Closed-form bounds for a 12-site piece of the square lattice in the Hubbard model

The sites, with one orbital each, lie on a square grid:

 1   2   3   4
 5   6   7   8   9
            10  11  12

The 15 nearest-neighbour bonds are 1–2–3–4, 5–6–7–8–9, 10–11–12, 1–5, 2–6, 3–7, 4–8, 8–10 and 9–11. The Hamiltonian is H = −t Σ hᵢⱼ + U Σ nᵢ↑nᵢ↓, where hᵢⱼ = Σσ (c†ᵢσ cⱼσ + h.c.) hops along a bond. Here t = 1 and U = 8, so energies are in units of t.

We bracket E₀, the lowest energy of this finite lattice model with 12 electrons, from the bond graph and its spectrum. Working figures are rounded, while bounds come from interval arithmetic.

Bounds are rounded outwards (lower ones down, upper ones up), and working figures to the nearest. Gaps and percentages come from the printed bounds, and a percentage after “at least” is rounded down.

The graph is bipartite, with the seven sites 2, 4, 5, 7, 9, 10 and 12 on one sublattice and five on the other, so by Lieb's theorem the ground state has spin 1. Its adjacency matrix A has two zero eigenvalues, and the others are ±x, where y = x² solves y⁵ − 15y⁴ + 71y³ − 119y² + 61y − 9 = 0. So x = 2.7439, 2.1586, 1.4411, 0.6889 and 0.5102. Dropping the repulsion gives E₀ ≥ −2Σx ≥ −15.086.

At half filling the repulsion equals 4Σ(nᵢ − 1)². Give each site all of its repulsion and half of each hop. Its d neighbours act as one orbital with hopping √d/2, so that star's lowest energy is 2 − √(4 + d). With one of degree 1, five of degree 2, five of degree 3 and one of degree 4, E₀ ≥ −0.2361 − 5×0.4495 − 5×0.6458 − 0.8285 = −6.5411.

Langer and Mattis's bound splits H − 24 by spin, into two copies of Tσ + 2Σsᵢ(nᵢσ − ½), where Tσ is one spin's hopping and sᵢ = 2nᵢ,−σ − 1 = ±1 is conserved. With s the diagonal matrix of those signs, each is at least −½tr√(A² + 4 − 2(As + sA)). Changing sign on one sublattice reverses only the last term, so by concavity it can be dropped:
E₀ ≥ 24 − tr√(A² + 4) ≈ 24 − 2(3.3954 + 2.9427 + 2.4651 + 2.1153 + 2.0641) − 2×2 = −5.9652, and the certified bound is E₀ ≥ −5.966.

For upper bounds, let the two spins fill the negative levels of −A with opposite staggered potentials ±Δ. At Δ = 3.7, with ω = √(x² + Δ²), each eigenvalue ±x contributes −x²/ω to the hopping energy and Δ/ω to the total staggered moment.

x | eigenvalues | ω | x²/ω | Δ/ω
2.7439 | 2 | 4.6064 | 1.6345 | 0.8032
2.1586 | 2 | 4.2836 | 1.0878 | 0.8638
1.4411 | 2 | 3.9707 | 0.5230 | 0.9318
0.6889 | 2 | 3.7636 | 0.1261 | 0.9831
0.5102 | 2 | 3.7350 | 0.0697 | 0.9906
0.0000 | 2 | 3.7000 | 0.0000 | 1.0000

The hopping energy is −6.8822, and the moment per site is m = 0.92875. Each site's double occupancy is (1 − mᵢ²)/4, and uneven moments only lower the total, so this spin-density wave's repulsion is at most 24(1 − m²) ≈ 3.2982, and E₀ ≤ −3.584. A self-consistent unrestricted determinant reaches −3.594, with |n↑ − n↓| = 0.97 (12), 0.94 (1, 4, 5, 9, 10), 0.92 (2, 3, 6, 7), 0.91 (11) and 0.89 (8) on the sites in brackets.

A product of singlets puts the two-electron ground state on 1–5, 3–4, 6–7, 8–10 and 11–12 (4 − √20 = −0.4721 each), and leaves one electron on each of sites 2 and 9. The other 10 bonds average to zero, so E₀ ≤ −2.360.

With the unrestricted determinant, −5.966 ≤ E₀ ≤ −3.594, a gap of 66% of that state's binding energy from separate sites. A Lanczos vector over 627,264 determinants reaches −4.384, so at least 33% of that gap is on the upper side. Redoing the closed-form constructions at other U gives:

U | E₀ ≥ | ≤ spin-density wave | ≤ product of singlets | gap to the best of these
0.5 | −13.912 | −13.637 | −8.827 | 2.0%
1 | −12.884 | −12.221 | −7.807 | 5.4%
2 | −11.192 | −9.691 | −6.180 | 15%
4 | −8.781 | −6.398 | −4.142 | 37%
16 | −3.478 | −1.853 | −1.231 | 88%